Ground-state conditions on ⟨X⟩ for the mixed-field Ising antiferromagnet on the triangle-decorated martini lattice, J = (1, 1, 1, 1, 1), g = 2, h = 1.5

Spins 1/2 with Pauli matrices X, Y, Z sit on the infinite martini lattice with an extra site joined to both ends of every bond. Its 2D cell has ten sites (A1 to A3, B, C1 to C3, D1 to D3), and B(0,−1) is B shifted by (0,−1) cells. Each cell's 18 bonds form five symmetry classes:
class 1, J₁ = 1: A1–A2, A1–A3, A2–A3 (original bonds, making triangles)
class 2, J₂ = 1: A1–C1, A1–C3, A2–C1, A2–C2, A3–C2, A3–C3 (making hexagons)
class 3, J₃ = 1: A1–B(0,−1), A2–B, A3–B(−1,0) (original bonds, making three-arm stars)
class 4, J₄ = 1: A1–D3(0,−1), A2–D1, A3–D2 (making dimers)
class 5, J₅ = 1: B–D1, B–D2(1,0), B–D3 (making three-arm stars)
H = Σ J ZᵢZⱼ − h Σ Xᵢ − g Σ Zᵢ counts each bond once, with g = 2 and h = 1.5. Bound x(B), the mean of ⟨X⟩ over the B sites, from both sides, for every periodic state that has the least energy per site, e.

Bounds and ranges are rounded outwards (lower ends down, upper ends up). Widths and percentages come from the printed numbers.

Let z₁, z₂, z₃, z₄, z₅ be the means of ⟨ZZ⟩ over each class, x(A), x(B), x(C), x(D) those of ⟨X⟩ over each letter's sites and m(A), m(B), m(C), m(D) those of ⟨Z⟩ over each letter's sites. Then e = 0.3 z₁ + 0.6 z₂ + 0.3 z₃ + 0.3 z₄ + 0.3 z₅ − 0.45 x(A) − 0.15 x(B) − 0.45 x(C) − 0.45 x(D) − 0.6 m(A) − 0.2 m(B) − 0.6 m(C) − 0.6 m(D). A ground state is stationary, ⟨[H, O]⟩ = 0 for any local O. It is also stable, ⟨P†[H, P]⟩ ≥ 0, as no local operator P can lower its energy (Bratteli–Kishimoto–Robinson). Both conditions are linear in the state, so they survive averaging over symmetries.

Call B site 0 and its neighbours A2, A1(0,1), A3(1,0), D1, D3, D2(1,0) sites 1 to 6. Then
  [H, Z₀]/2i = 1.5 Y₀
  [H, Y₀]/2i = 2X₀ − 1.5 Z₀ − X₀Z₁ − X₀Z₂ − X₀Z₃ − X₀Z₄ − X₀Z₅ − X₀Z₆
For P = aZ₀ + ibY₀, stability reads a²(1.5 x(B)) + 2ab(1.5) + b²(2m(B) + 1.5 x(B) − 3z₃ − 3z₅) ≥ 0 for all real a and b. In particular a = ±b gives 3x(B) + 2m(B) − 3z₃ − 3z₅ + 3 ≥ 0 and 3x(B) + 2m(B) − 3z₃ − 3z₅ − 3 ≥ 0.
Stationarity of Y₀Z₁, with equivalent strings merged, is
  −x(B) + 2⟨X₀Z₁⟩ + 1.5 ⟨Y₀Y₁⟩ − 1.5 z₃ − 2⟨X₀Z₁Z₂⟩ − ⟨X₀Z₁Z₄⟩ − 2⟨X₀Z₁Z₅⟩ = 0.

Any state bounds e from above. These repeat a unit along the given cell vectors, perhaps with commuting or disjoint gates on top, so that interval arithmetic can evaluate them on the infinite lattice.
optimized unit | repeated by | e ≤
20 unentangled spins | (1,0) (1,−2) | −2.1562
20 spins with 36 commuting gates exp(−iθSᶻSᶻ), one a bond, in local axes | (1,0) (1,−2) | −2.2176
one 11-site and one 9-site cluster | (1,0) (1,−2) | −2.2002
one 11-site and one 9-site cluster joined by three 4-site gates | (1,0) (1,−2) | −2.2215

The matrix ⟨P†Q⟩ over any list of operators is positive semidefinite in every state. A ground state averaged over symmetries keeps its energy, so entries can be equated under translations and 6 point operations, and many vanish or coincide by spin symmetries and time reversal. Optimizing over the remaining entries, or moments, is a semidefinite program, whose dual certificate is verified in interval arithmetic. Lists are centred on A1, B, C1 and D1, with 1 included, and reach is the sum of an operator's sites' distances from the centre, in bonds. This positivity uses X, Y, Z to reach 1 (21+21+9+9); H's own bond strings to reach 2 (10+9+3+3); other Pauli strings on bonds to reach 2 (80+72+24+24). Stability uses X, Y, Z to reach 1 (21+21+9+9); bond strings to reach 1 (54+54+18+18). The equations come from those short products O of two listed operators whose commutator needs no new moment. Each row minimizes and maximizes x(B), and also e where no trial energy is assumed.
row | constraints | moments | equations | x(B) | width, of the possible 2 | e | seconds for x(B)
1 | positivity, and e at most the unentangled state's | 826 | 0 | 0.066 to 1.000 | 47% | ≥ −2.2508 | 2
2 | positivity, and e at most the best trial state's | 826 | 0 | 0.502 to 0.974 | 24% | ≥ −2.2508 | 2
3 | positivity and stationarity, with no trial state | 826 | 99 | −1.000 to 1.000 | 100% | −2.2495 to 4.0209 | 2
4 | row 3, and stability for P on one site | 826 | 99 | 0.519 to 0.945 | 21% | −2.2495 to −2.0922 | 2
5 | row 3, and stability for sums of one-site operators | 898 | 117 | 0.554 to 0.903 | 17% | −2.2478 to −2.1667 | 3
6 | row 5, with bond strings in those sums | 1302 | 207 | 0.692 to 0.887 | 9.8% | −2.2454 to −2.2150 | 15
7 | row 6 without stationarity | 1302 | 0 | 0.660 to 0.899 | 12% | −2.2487 to −2.2105 | 8
8 | row 6, and e at most the best trial state's | 1302 | 207 | 0.692 to 0.887 | 9.8% | ≥ −2.2454 | 16
9 | row 8 with longer lists | 3485 | 308 | 0.701 to 0.861* | 8.0% | ≥ −2.2385 | 93

A * marks a valid bound from a solve that stopped short. Row 9 takes X, Y, Z to reach 3 (96+102+60+72); H's own bond strings to reach 4 (24+30+15+16) for positivity. The trial energy alone (row 2) leaves a window of 0.472, stability and stationarity alone (row 6) leave 0.195, and together (row 8) they leave 0.195. With no wavefunction at all, the conditions prove e ≤ −2.2150, which beats the unentangled state but not the best one.

The rows' certificates aren't printed. Row 9 gives the best lower bound on e, and a trial state the best upper one. So −2.2385 ≤ e ≤ −2.2215, which is 0.0653 to 0.0823 below the unentangled state's −2.1562. Diagonalizing 10 sites with periods (1,0) (0,1) gives an uncertified −2.2134, which the upper bound rules out for the infinite lattice.
The result is 0.701 ≤ x(B) ≤ 0.861, from row 9. The unentangled state has 0.592, which is ruled out, and the best trial state has 0.886, which is ruled out. Row 8 also bounds other symmetry-averaged means:
mean | proved range
z₁ | −0.242 to −0.157
z₂ | −0.155 to −0.091
z₃ | −0.479 to −0.206
ZZ on A1–C2 (2 steps apart) | −0.026 to 0.102 (valid, but the solve stopped short)
ZZ on A1–A2(0,−1) (2 steps apart) | −0.047 to 0.376

At other fields, row 6 needs no trial state to give:
h | x(B) | e | width of e's range, relative to its lower end
0.5 | 0.206 to 0.771 | −1.7271 to −1.5673 | 9.3%
2 | 0.848 to 0.919 | −2.6219 to −2.6062 | 0.60%
2.5 | 0.908 to 0.938 | −3.0352 to −3.0264 | 0.29%
3.5 | 0.948 to 0.958 | −3.9227 to −3.9190 | 0.094%
The row for h = 1 is left out, as the solver stopped short there.